Local energies for hard-core bosons on a graph of five sites and six bonds

The bonds ⟨ij⟩ are 1–2, 1–3, 2–3, 2–4, 3–4, 4–5. N bosons, at most one to a site, have H = Σ [V nᵢnⱼ − t(bᵢ†bⱼ + bⱼ†bᵢ)]. Enclose the lowest eigenvalue E₀ for
  (a) N = 2; t = 3; V = −4
  (b) N = 2; t = 1; V = 8
  (c) N = 2; t = 1 on 2–3, 3 on 1–2, 1–3 and 2 elsewhere; V = 6 on 2–3, −2 on 2–4, 3–4 and 4 elsewhere

Bounds are rounded outwards (lower ones down, upper ones up). Percentages come from the rounded numbers as printed.

(a) No off-diagonal element is positive, so by Perron–Frobenius some ground state is nonnegative and has every symmetry. Up to the site permutation (2 3), the amplitudes (with their weights) are ψ₁ on 11000 (2), ψ₂ on 10010 (1), ψ₃ on 10001 (1), ψ₄ on 01100 (1), ψ₅ on 01010 (2), ψ₆ on 01001 (2), ψ₇ on 00011 (1). The weight w counts the configurations that share an amplitude. H is symmetric for the squared norm Σ wψ², and ⟨H⟩ = Σ wψ(Hψ)/Σ wψ². On the amplitudes, H acts as
  (Hψ)₁ = −7ψ₁ − 3ψ₂ − 3ψ₄
  (Hψ)₂ = −6ψ₁ − 3ψ₃ − 6ψ₅
  (Hψ)₃ = −3ψ₂ − 6ψ₆
  (Hψ)₄ = −6ψ₁ − 4ψ₄ − 6ψ₅
  (Hψ)₅ = −3ψ₂ − 3ψ₄ − 7ψ₅ − 3ψ₆
  (Hψ)₆ = −3ψ₃ − 3ψ₅ − 3ψ₆ − 3ψ₇
  (Hψ)₇ = −6ψ₆ − 4ψ₇
The row sums are −13, −15, −9, −16, −16, −12, −10, so E₀ ≥ −16 (Gershgorin).

For any positive ψ, the lowest level is a weighted average of the entry-by-entry ratios Hψ/ψ, as the overlap of ψ with that nonnegative ground state shows. So the least ratio is a lower bound (Barta), while ⟨H⟩ is an upper bound. ψ = (4, 5, 3, 5, 5, 3, 2) gives Hψ = (−58, −63, −33, −74, −74, −39, −26), with ratios −14.5, −12.6, −11, −14.8, −14.8, −13, −13. The least gives E₀ ≥ −74/5 = −14.8, and ⟨H⟩ = (−464 − 315 − 99 − 370 − 740 − 234 − 52)/(32 + 25 + 9 + 25 + 50 + 18 + 4) = −2274/163 ≤ −13.9509.

ψ = (12, 13, 6, 16, 15, 7, 5) gives Hψ = (−171, −180, −81, −226, −213, −99, −62), with ratios of about −14.25, −13.85, −13.5, −14.125, −14.2, −14.14, −12.4. The least gives E₀ ≥ −57/4 = −14.25, and ⟨H⟩ = (−4104 − 2340 − 486 − 3616 − 6390 − 1386 − 310)/(288 + 169 + 36 + 256 + 450 + 98 + 25) = −9316/661 ≤ −14.0937.

ψ = (65, 68, 30, 86, 80, 36, 22) gives Hψ = (−917, −960, −420, −1214, −1130, −504, −304), with ratios of about −14.11, −14.12, −14, −14.12, −14.125, −14, −13.82. The least gives E₀ ≥ −113/8 = −14.125, and ⟨H⟩ = (−119210 − 65280 − 12600 − 104404 − 180800 − 36288 − 6688)/(8450 + 4624 + 900 + 7396 + 12800 + 2592 + 484) ≤ −14.1027.

Hence −14.125 ≤ E₀ ≤ −14.1027, a gap of 0.22% of the trial energy's depth below the best unsymmetrized configuration (at −4). Numerically (uncertified) E₀ ≈ −14.1031, so the lower bound has 98% of the slack.

(b) Now
  (Hψ)₁ = 7ψ₁ − ψ₂ − ψ₄
  (Hψ)₂ = −2ψ₁ − ψ₃ − 2ψ₅
  (Hψ)₃ = −ψ₂ − 2ψ₆
  (Hψ)₄ = −2ψ₁ + 8ψ₄ − 2ψ₅
  (Hψ)₅ = −ψ₂ − ψ₄ + 7ψ₅ − ψ₆
  (Hψ)₆ = −ψ₃ − ψ₅ − ψ₆ − ψ₇
  (Hψ)₇ = −2ψ₆ + 8ψ₇
The row sums are 5, −5, −3, 4, 4, −4, 6, so E₀ ≥ −5.

ψ = (1, 3, 4, 1, 1, 4, 1) gives Hψ = (3, −8, −11, 4, −1, −10, 0), with ratios of about 3, −2.67, −2.75, 4, −1, −2.5, 0. The least gives E₀ ≥ −11/4 = −2.75, and ⟨H⟩ = (6 − 24 − 44 + 4 − 2 − 80)/(2 + 9 + 16 + 1 + 2 + 32 + 1) = −20/9 ≤ −2.2222.

ψ = (1, 7, 11, 1, 2, 10, 2) gives Hψ = (−1, −17, −27, 2, −4, −25, −4), with ratios of about −1, −2.43, −2.45, 2, −2, −2.5, −2. The least gives E₀ ≥ −5/2 = −2.5, and ⟨H⟩ = (−2 − 119 − 297 + 2 − 16 − 500 − 8)/(2 + 49 + 121 + 1 + 8 + 200 + 4) = −188/77 ≤ −2.4415.

ψ = (6, 50, 83, 4, 14, 77, 15) gives Hψ = (−12, −123, −204, −8, −33, −189, −34), with ratios of about −2, −2.46, −2.46, −2, −2.36, −2.45, −2.27. The least gives E₀ ≥ −2.46, and ⟨H⟩ = (−144 − 6150 − 16932 − 32 − 924 − 29106 − 510)/(72 + 2500 + 6889 + 16 + 392 + 11858 + 225) ≤ −2.4507.

Hence −2.46 ≤ E₀ ≤ −2.4507, a gap of 0.38% of the trial energy's depth below the best unsymmetrized configuration (at 0). Numerically E₀ ≈ −2.45087, so the lower bound has 98% of the slack.

(c) Now
  (Hψ)₁ = 3ψ₁ − 2ψ₂ − 3ψ₄
  (Hψ)₂ = −4ψ₁ − 2ψ₃ − 6ψ₅
  (Hψ)₃ = −2ψ₂ − 6ψ₆
  (Hψ)₄ = −6ψ₁ + 6ψ₄ − 4ψ₅
  (Hψ)₅ = −3ψ₂ − 2ψ₄ − 3ψ₅ − 2ψ₆
  (Hψ)₆ = −3ψ₃ − 2ψ₅ − ψ₆ − 2ψ₇
  (Hψ)₇ = −4ψ₆ + 4ψ₇
The row sums are −2, −12, −8, −4, −10, −8, 0, so E₀ ≥ −12.

ψ = (1, 3, 2, 2, 3, 2, 1) gives Hψ = (−9, −26, −18, −6, −26, −16, −4), with ratios of about −9, −8.67, −9, −3, −8.67, −8, −4. The least gives E₀ ≥ −9, and ⟨H⟩ = (−18 − 78 − 36 − 12 − 156 − 64 − 4)/(2 + 9 + 4 + 4 + 18 + 8 + 1) = −8.

ψ = (6, 20, 14, 8, 19, 12, 4) gives Hψ = (−46, −166, −112, −64, −157, −100, −32), with ratios of about −7.67, −8.3, −8, −8, −8.26, −8.33, −8. The least gives E₀ ≥ −25/3 ≥ −8.3334, and ⟨H⟩ = (−552 − 3320 − 1568 − 512 − 5966 − 2400 − 128)/(72 + 400 + 196 + 64 + 722 + 288 + 16) = −7223/879 ≤ −8.2172.

ψ = (25, 88, 60, 35, 84, 53, 18) gives Hψ = (−206, −724, −494, −276, −692, −437, −140), with ratios of about −8.24, −8.23, −8.23, −7.89, −8.24, −8.25, −7.78. The least gives E₀ ≥ −437/53 ≥ −8.2453, and ⟨H⟩ = (−10300 − 63712 − 29640 − 9660 − 116256 − 46322 − 2520)/(1250 + 7744 + 3600 + 1225 + 14112 + 5618 + 324) ≤ −8.2192.

Hence −8.2453 ≤ E₀ ≤ −8.2192, a gap of 0.42% of the trial energy's depth below the best unsymmetrized configuration (at −2). Numerically E₀ ≈ −8.2197, so the lower bound has 98% of the slack.